Testing a local energy with a kink for a linear-plus-quartic potential on the line

(a) A particle on the line has H = −d²/dx² + V with V = x⁴/4 + |x|/4 (ħ²/2m = 1). E₀ is its lowest energy. It is claimed that ξ = exp(3|x|/2 − x²) has Hξ/ξ ≥ C = −1/4 for x ≠ 0, and hence that E₀ ≥ C. Check the argument and its conclusion.
(b) As in (a), with V = 2x⁴ + |x|/4, ξ = exp(3|x|/2 − 5x²/3) and C = 13/12.
(c) As in (a), with V = 9x⁴ + |x|/4, ξ = exp(3|x|/2 − 12x²/5) and C = 51/20.

Bounds are rounded outwards (lower ones down, upper ones up). Gaps and percentages come from the rounded numbers as printed.

(a) The ground state has no node, so work among even states. By symmetry all formulas are written for x > 0.

With W = −ξ′/ξ = 2x − 3/2 and U = V + W′ − W²,
  W′ = 2 and W² = 4x² − 6x + 9/4
  U = x⁴/4 − 4x² + 25x/4 − 1/4
  U + 1/4 = x⁴/4 − 4x² + 25x/4 = (1/4)x²(x − 2)² + x(x − 5/2)² ≥ 0
so the premise is right. But W jumps from 3/2 to −3/2 at the origin, which adds −3δ(x) to U. The argument proves only H + 3δ(x) ≥ −1/4.

For real W(x), integrating ‖ψ′ + Wψ‖² by parts gives H = A†A + U, with A = d/dx + W and U = V + W′ − W² (W(0) = 0 leaves no boundary term). As A†A ≥ 0, E₀ ≥ inf U, and a number lies under U if the difference can be written with no negative term. With W = ax, U = x⁴/4 − a²x² + x/4 + a, and inf U is largest near a = 0.708. For W = 2x/3,
  W′ = 2/3 and W² = 4x²/9
  U = x⁴/4 − 4x²/9 + x/4 + 2/3
  U − 2/3 = x⁴/4 − 4x²/9 + x/4 = x(x − 2/3)²(x/4 + 2/9) + (1/9)x(x − 7/6)² ≥ 0
so E₀ ≥ 2/3 > 0.666. That exceeds C, so the conclusion happens to be true.

Upper bound. The mean energy of any trial state is at least E₀. The state ψ = e^(−a²x²/2) has ⟨xⁿ⁺²⟩/⟨xⁿ⟩ = (n + 1)/(2a²) and ⟨x⟩ = 1/(√π·a), and kinetic energy a²/2. So ⟨H⟩ = a²/2 + 3/(16a⁴) + 1/(4√π·a), which has a minimum near a = 0.979, and a = 1 gives E₀ ≤ 1/2 + 3/16 + 1/(4√π) = 11/16 + 1/(4√π) < 0.829.

So 0.666 ≤ E₀ ≤ 0.829, a gap of 20% of the zero-point energy. Numerically (uncertified) E₀ ≈ 0.8187. On the same scale the lower bound misses it by 19%, and the upper by 1.3%. C = −0.25 lies below the numerical E₀ by 131% of that scale.

(b) With W = −ξ′/ξ = 10x/3 − 3/2 and U = V + W′ − W²,
  W′ = 10/3 and W² = 100x²/9 − 10x + 9/4
  U = 2x⁴ − 100x²/9 + 41x/4 + 13/12
  U − 13/12 = 2x⁴ − 100x²/9 + 41x/4 = 2x²(x − 3/2)² + 6x(x − 281/216)² + 743x/7776 ≥ 0
so the premise is right. But W jumps from 3/2 to −3/2 at the origin, which adds −3δ(x) to U. The argument proves only H + 3δ(x) ≥ 13/12.

With W = ax, U = 2x⁴ − a²x² + x/4 + a, and inf U is largest near a = 1.31. For W = 4x/3,
  W′ = 4/3 and W² = 16x²/9
  U = 2x⁴ − 16x²/9 + x/4 + 4/3
  U − 11/10 = 2x⁴ − 16x²/9 + x/4 + 7/30 = (x − 5/8)²(2x² + 5x/2 + 769/2784) + (605/2088)(x − 579/880)² ≥ 0
so E₀ ≥ 11/10 = 1.1. That exceeds C, so the conclusion happens to be true.

Upper bound. The state ψ = e^(−a²x²/2) has ⟨xⁿ⁺²⟩/⟨xⁿ⟩ = (n + 1)/(2a²) and ⟨x⟩ = 1/(√π·a), and kinetic energy a²/2. So ⟨H⟩ = a²/2 + 3/(2a⁴) + 1/(4√π·a), which has a minimum near a = 1.36, and a = 4/3 gives E₀ ≤ 8/9 + 243/512 + 3/(16√π) < 1.470.

So 1.100 ≤ E₀ ≤ 1.470, a gap of 26% of the zero-point energy. Numerically (uncertified) E₀ ≈ 1.4438. On the same scale the lower bound misses it by 24%, and the upper by 1.8%. C ≈ 1.0833 lies below the numerical E₀ by 25% of that scale.

(c) With W = −ξ′/ξ = 24x/5 − 3/2 and U = V + W′ − W²,
  W′ = 24/5 and W² = 576x²/25 − 72x/5 + 9/4
  U = 9x⁴ − 576x²/25 + 293x/20 + 51/20
  U − 51/20 = 9x⁴ − 576x²/25 + 293x/20 = 9x²(x − 1)² + 18x(x − 89/100)² + 1961x/5000 ≥ 0
so the premise is right. But W jumps from 3/2 to −3/2 at the origin, which adds −3δ(x) to U. The argument proves only H + 3δ(x) ≥ 51/20.

The state ψ = e^(−a²x²/2) has ⟨xⁿ⁺²⟩/⟨xⁿ⟩ = (n + 1)/(2a²) and ⟨x⟩ = 1/(√π·a), and kinetic energy a²/2. So ⟨H⟩ = a²/2 + 27/(4a⁴) + 1/(4√π·a), which has a minimum near a = 1.74, and a = 5/3 gives E₀ ≤ 25/18 + 2187/2500 + 3/(20√π) < 2.35. That is less than C, so the conclusion is false.

A valid lower bound. With W = bx² + ax, U = (9 − b²)x⁴ − 2abx³ − a²x² + (2b + 1/4)x + a, and inf U is largest near a = 2.04 and b = 0.983. For W = x² + 2x,
  W′ = 2x + 2 and W² = x⁴ + 4x³ + 4x²
  U = 8x⁴ − 4x³ − 4x² + 9x/4 + 2
  U − 2 = 8x⁴ − 4x³ − 4x² + 9x/4 = 8x²(x − 1/2)² + 4x(x − 3/4)² ≥ 0
so E₀ ≥ 2.

So 2.00 ≤ E₀ ≤ 2.35, a gap of 15% of the zero-point energy. Numerically (uncertified) E₀ ≈ 2.290. On the same scale the lower bound misses it by 13%, and the upper by 2.6%. C = 2.55 lies above the numerical E₀ by 11% of that scale.